Frustrating spins 1/2 on a 7-site fragment of the kagome lattice

All 7 sites have spin s = 1/2. H = Σ J Sᵢ·Sⱼ over 8 bonds:
J = 1 on 1–5, 2–3, 2–5, 3–4, 3–6, 5–7
J = x on 1–2, 4–6
As x rises from 0, bound the first point x* at which the ground state's total spin changes.

Bounds are rounded outwards (lower ones down, upper ones up), and the intercepts and slopes of the states' lines are rounded up. Percentages come from the printed bounds.

Write H = A + xB. For x ≤ 0, Lieb–Mattis applies to the sublattices {1,2,4,6,7} and {3,5}, of spins 5×1/2 = 5/2 and 2×1/2 = 1, so S = 3/2. Let E be the lowest energy with S = 3/2, and F that of the other 3 sectors. Certified diagonalization (<0.1 s) gives, at x = 0:
S | multiplets | energy ≥ | slope ⟨B⟩ ≤
1/2 | 14 | −2.273 | 0.344
3/2 | 14 | −2.455 | 0.478
5/2 | 6 | −0.708 | 0.453
7/2 | 1 | 1.499 | 0.501

Split B into solvable pieces:
  S₁·S₂ ≥ −(1/2)×(1/2 + 1) = −0.75
  S₄·S₆ ≥ −(1/2)×(1/2 + 1) = −0.75
So B ≥ −0.75 − 0.75 = −1.5. By Weyl, F ≥ −2.273 − 1.5x while E's state at x = 0 gives E ≤ −2.454 + 0.478x, so x* ≥ 0.181/1.978 ≥ 0.0915.

E and F are concave, so they lie above their chords and below their states' lines ⟨A⟩ + x⟨B⟩. The spin holds while one of E's lines is under F's chords, and has changed once one of F's lines is under E's chords. A coarse scan first finds the spin changed at x = 1, so start there.
x = 1: E ≥ −1.994 with line −2.424 + 0.432x, and F ≥ −2.619 (S = 1/2) with line −1.594 − 1.023x.
  −2.454 + 0.478x minus F's chord is −0.181 at 0 and 0.643 at 1, so x* ≥ 1×0.181/0.824 ≥ 0.21.
  −1.594 − 1.023x minus E's chord is 0.861 at 0 and −0.623 at 1, so x* ≤ 1×0.861/1.484 ≤ 0.59.
x = 0.5: E ≥ −2.219 with line −2.45 + 0.464x, and F ≥ −2.215 (S = 1/2) with line −2.132 − 0.164x.
  [0, 0.5] is safe: at worst, at 0.5, −2.218 < −2.215.
  −2.45 + 0.464x minus F's chord is −0.003 at 0.5 and 0.633 at 1, so x* ≥ 0.5 + 0.5×0.003/0.636 ≥ 0.5023.
  −2.132 − 0.164x minus E's chord is 0.005 at 0.5 and −0.302 at 1, so x* ≤ 0.5 + 0.5×0.005/0.307 ≤ 0.5082.
x = 0.51: E ≥ −2.2137 with line −2.4499 + 0.4634x, and F ≥ −2.2159 (S = 1/2) with line −2.1272 − 0.1739x.
  −2.4499 + 0.4634x minus F's chord is −0.0032 at 0.5 and 0.002334 at 0.51, so x* ≥ 0.5 + 0.01×0.0032/0.005534 ≥ 0.5057.
  −2.1272 − 0.1739x minus E's chord is 0.00485 at 0.5 and −0.002189 at 0.51, so x* ≤ 0.5 + 0.01×0.00485/0.007039 ≤ 0.5069.

So 0.5057 ≤ x* ≤ 0.5069. The width is 0.24% of the lower end, and Weyl's bound reached 18% of that end. To first order in x, S = 1/2 would cross at (−2.273 + 2.455)/(0.478 − 0.344) ≈ 1.36. Classical spins start to cant near 0.500. Further diagonalization finds a ground state with S = 1/2 at x = 0.508, 1, 1.5, 2, 3, 5 and 10.